19 strictly correlated electrons in a Gaussian cloud with a Gaussian core

In continuous three-dimensional space, 19 electrons have a density ρ that is the sum of a part ∝ exp(−r²), holding 4, and a part ∝ exp(−r²/25), holding 15. Pairs at distance d repel with w = exp(−d/5)/d. V is the least mean repulsion of any plan, a joint distribution of the 19 positions with density ρ.

Bounds on V are rounded outwards (lower ones down, upper ones up), and percentages come from the printed numbers unless stated otherwise.

A first bound uses only ∫r²ρ = 4·1.5 + 15·37.5 = 568.5. As Σ_{i<j} d² = 19Σ|r_i|² − |Σr_i|², the mean d² of the 171 pairs is at most (1/9)·568.5 ≈ 63.2, and since w is falling and convex in d², V is at least 171 times w at that d²: V ≥ 4.3.

Upper bounds. The mean number N(r) within r is 1, 2, … at r = 0.765, 1.06, 1.35, 1.74, 2.36, 3.02, 3.54, 4.00, 4.43, 4.83, 5.24, 5.64, 6.07, 6.52, 7.03, 7.62, 8.36, 9.47. Cut ρ into 1900 thin shells of equal weight, deal them into 100 equally likely configurations, optimize each one's angles and rotate it at random. Placing electrons at N(r) = t, 1 + t, 2 + t, … for 0 < t < 1 gives V ≤ 11.5051, the zigzag t, 2 − t, 2 + t, 4 − t, 4 + t, … gives 11.4464, and annealing the deal gives 11.4341 (33 s).

Lower bounds. Suppose w ≥ g = u(r) + u(r′) + Σ_{l≤L} K_l(r, r′) P_l(cos θ) at all radii and mutual angles θ, where each kernel K_l is positive semidefinite. Summed over all pairs and self-pairs, its term is a sum of squared multipole moments, which average at least those of ρ (zero for l > 0). So V ≥ 18∫ρu + ½∬ρρK₀ − ½Σ∫ρK_l(r, r). A semidefinite program finds g in 20 radial splines, and interval arithmetic checks it everywhere, lowering it slightly where needed. Gaps to the best plan are relative to its repulsion:
L | unknowns | V ≥ | gap | time | g at r = r′ = 4.6
0 | 210 | 6.9736 | 39% | 5 s | 0.0173
1 | 420 | 10.4957 | 8.2% | 10 s | 0.0415 + 0.0406 cos θ
2 | 630 | 11.1547 | 2.4% | 12 s | 0.0520 + 0.0566 cos θ + 0.0219 P₂
3 | 840 | 11.3818 | 0.46% | 14 s | 0.0594 + 0.0703 cos θ + 0.0376 P₂ + 0.0129 P₃
4 | 1050 | 11.4134 | 0.18% | 19 s | 0.0622 + 0.0757 cos θ + 0.0448 P₂ + 0.0184 P₃ + 0.0044 P₄
6 | 1470 | 11.4142 | 0.17% | 25 s | 0.0622 + 0.0757 cos θ + 0.0448 P₂ + 0.0184 P₃ + 0.0043 P₄
Terms of g under 0.00005 in size are left out.

So 11.4142 ≤ V ≤ 11.4341. What follows is uncertified. In the best plan, multipole fluctuations account for 3% of the unrounded gap (l = 0), 3% (l = 1), 6% (l = 2), 4% (l = 3), 5% (l = 4) and 2% (l = 5). The rest is any other l, w − g on the plan's pairs, and discretization.

The bound's derivative approximates the Kantorovich potential v = δV/δρ; a trap −v would balance the repulsion. The last three columns are averages over the best plan, for an electron at r and for the count within r:
r | N(r) | ρ | v − v(12) | outward force | distance to nearest neighbour | count's variance
0.41 | 0.19 | 0.63 | 3.46 | 0.70 | 1.4 | 0.2
0.62 | 0.59 | 0.51 | 3.29 | 0.87 | 1.3 | 0.2
1.2 | 2.51 | 0.19 | 2.73 | 0.96 | 1.5 | 0.6
2.1 | 4.63 | 0.027 | 1.98 | 0.69 | 2.0 | 0.6
3.3 | 6.51 | 0.014 | 1.33 | 0.43 | 2.9 | 0.4
4.2 | 8.46 | 0.011 | 1.00 | 0.32 | 3.6 | 2.0
5 | 10.41 | 0.0079 | 0.775 | 0.25 | 4.2 | 0.5
5.8 | 12.37 | 0.0056 | 0.596 | 0.20 | 4.7 | 0.6
6.7 | 14.36 | 0.0036 | 0.437 | 0.16 | 5.4 | 0.7
7.9 | 16.42 | 0.0018 | 0.277 | 0.11 | 5.7 | 1.6
10 | 18.31 | 0.00039 | 0.0976 | 0.063 | 7.3 | 0.3
12 | 18.86 | 6.8×10⁻⁵ | 0 | 0.037 | 8.9 | 0.1

How closely the rounded series for g follow w at r = r′ = 4.6 (rounded and not yet lowered, they can slightly exceed it):
θ | w | L = 1 | L = 2 | L = 4 | L = 6
15° | 0.6550 | 0.0807 | 0.1264 | 0.1934 | 0.1934
30° | 0.2609 | 0.0767 | 0.1147 | 0.1618 | 0.1618
45° | 0.1405 | 0.0702 | 0.0975 | 0.1219 | 0.1219
60° | 0.0866 | 0.0618 | 0.0776 | 0.0851 | 0.0852
75° | 0.0583 | 0.0520 | 0.0579 | 0.0582 | 0.0582
90° | 0.0418 | 0.0415 | 0.0411 | 0.0415 | 0.0414
105° | 0.0318 | 0.0310 | 0.0286 | 0.0317 | 0.0317
120° | 0.0255 | 0.0212 | 0.0210 | 0.0255 | 0.0256
150° | 0.0190 | 0.0063 | 0.0167 | 0.0188 | 0.0188
180° | 0.0173 | 0.0009 | 0.0173 | 0.0173 | 0.0172

Each program's dual is a relaxed pair distribution. In any plan 19 + 2⟨Σ_{i<j} P_l(cos θ)⟩ is a mean square, but these distributions need to keep it nonnegative only for l ≤ L:
l | L = 1 | L = 2 | L = 4 | L = 6 | plan
1 | 0.4 | 0.5 | 0.1 | 0.1 | 0.2
2 | −145 | 0.8 | 1.5 | 1.5 | 0.8
3 | 45 | −132 | 0.9 | 1.0 | 1.4
4 | 135 | 131 | 15 | 15 | 16
5 | −11 | 1.2 | −9 | 3 | 9
6 | −67 | 101 | 86 | 85 | 63